A donor and its image at an impenetrable interface

Let r₁ and r₂ be the distances from z = −2 and z = 2 on the axis. An electron is kept to z > 0, with ψ = 0 on the boundary and H = −½∇² + 0.25/r₁ − 1/r₂ (its own image is neglected), in effective atomic units. Enclose E, the lowest level with L_z = 1, in the 3D continuum.

Bounds are rounded outwards (lower ones down, upper ones up), as are the least and greatest ratios before they are added. Gaps come from the printed numbers.

Removing the wall and the repulsion gives E ≥ −1/8.

With ξ, η = (r₁ ± r₂)/4 and ψ = (x + iy) f(ξ)g(η), 2r₁r₂(H − ε)ψ/ψ = α(ξ) + β(η), where
  αf = (1 − ξ²)f″ − 4ξf′ − (8εξ² + 3ξ)f,
  βg = (η² − 1)g″ + 4ηg′ + (8εη² − 5η)g.
For positive f and g that vanish at the wall, min α + min β ≥ 0 proves E ≥ ε, and max α + max β ≤ 0 proves E ≤ ε, since (H − ε)ψ/ψ then has one sign (Barta). Write ε = −p²/8. Put t = (ξ − 1)/(ξ + 1) in f and η = 1 − t in g, with derivatives in t from now on. The form f = e^(−pξ)(ξ + 1)^σ u(t), with σ = 1.5/p − 2, keeps α bounded. When a quotient's numerator and denominator are expanded in t^j(1 − t)^(n − j), it is a weighted mean of the ratios of their coefficients.

At p = 0.665:
  35378αu = −(35378t − 70756t² + 35378t³)u″ − (70756 − 146773.48t − 18088t²)u′ − (14471.48395 + 11356t)u,
  u = 13 + t,
  α = (−258885.29135 − 15326.00395t + 6732t²)/[35378(13 + t)],
  with ratios −258885.29135/459914 ≈ −0.5629, −533096.58665/955206 ≈ −0.5581, −267479.2953/495292 ≈ −0.5400.
  βg = −(2t − t²)g″ − (4 − 4t)g′ − (5.442225 − 5.88445t + 0.442225t²)g, and a finite β needs g″(1) = 0,
  g = (1 − t)(32 − 17t + 9t² − 3t³ + 3t⁴ − 2t⁵ + t⁶) = 32 − 49t + 26t² − 12t³ + 6t⁴ − 5t⁵ + 3t⁶ − t⁷,
  β = (21.8488 − 31.179775t + 72.833125t² − 143.19545t³ + 210.03995t⁴ − 174.135525t⁵ + 51.4622t⁶ + 6.7689t⁷ − 0.442225t⁸)/(32 − 17t + 9t² − 3t³ + 3t⁴ − 2t⁵ + t⁶),
  with ratios 21.8488/32 ≈ 0.6828, 143.610625/239 ≈ 0.6009, 466.3411/786 ≈ 0.5933, 862.560825/1486 ≈ 0.5805, 1024.68345/1768 ≈ 0.5796, 822.97295/1357 ≈ 0.6065, 406.828825/657 ≈ 0.6192, 105/184 ≈ 0.5707, 14/23 ≈ 0.6087.
Since −0.563 + 0.570 > 0, E ≥ −0.05528.

At p = 0.658:
  108241αu = −(108241t − 216482t² + 108241t³)u″ − (216482 − 440836.312t − 60536t²)u′ − (53504.231676 + 38732t)u,
  u = 12 + t,
  α = (−858532.780112 − 77451.919676t + 21804t²)/[108241(12 + t)],
  with ratios −858532.780112/1298892 ≈ −0.6610, −1794517.4799/2706025 ≈ −0.6632, −914180.699788/1407133 ≈ −0.6497.
  βg = −(2t − t²)g″ − (4 − 4t)g′ − (5.432964 − 5.865928t + 0.432964t²)g,
  g = (1 − t)(36 − 18t + 7t² + t³ − t⁵ + t⁶) = 36 − 54t + 25t² − 6t³ − t⁴ − t⁵ + 2t⁶ − t⁷,
  β = (20.413296 + 8.96676t − 65.204156t² + 69.421884t³ + 60.83518t⁴ − 145t⁵ + 58.701108t⁶ + 6.298892t⁷ − 0.432964t⁸)/(36 − 18t + 7t² + t³ − t⁵ + t⁶),
  with ratios 20.413296/36 ≈ 0.5670, 172.273128/270 ≈ 0.6380, 569.135452/889 ≈ 0.6402, 1009.643484/1681 ≈ 0.6006, 1172.64958/2000 ≈ 0.5863, 945.457616/1535 ≈ 0.6159, 464.742936/743 ≈ 0.6255, 114/208 ≈ 0.5481, 14/26 ≈ 0.5385.
Since −0.649 + 0.641 < 0, E ≤ −0.05412.

Polynomials fitted to flatten α and β do better, and are checked exactly. Numerical solutions guide the fits and each ε. The ranges are taken at ε ≈ E, and gaps are relative to the free level's binding 1/8 for charge 1.
degree | range of α | range of β | lower | upper | relative gap | seconds
2 | 1.2e-4 | 5.4 | −0.100 | −0.021 | 0.63 | 0.2
3 | 9.2e-6 | 0.92 | −0.059 | −0.047 | 0.096 | 0.1
4 | 8.5e-7 | 0.40 | −0.0574 | −0.0522 | 0.042 | 0.2
6 | 1.8e-8 | 0.019 | −0.05481 | −0.05457 | 0.0019 | 0.2
8 | 6.4e-10 | 9.2e-4 | −0.054700 | −0.054688 | 9.6e-5 | 0.2
11 | 7.6e-12 | 8.0e-6 | −0.054693740 | −0.054693643 | 7.8e-7 | 0.2
α and β approach the separation constants −0.6073 and 0.6073 (uncertified).

Varying the nucleus's z:
nucleus's z | lower | upper
1.4 | −0.04499 | −0.04498
1.8 | −0.05123 | −0.05122
2 | −0.05470 | −0.05469
2.8 | −0.06929 | −0.06928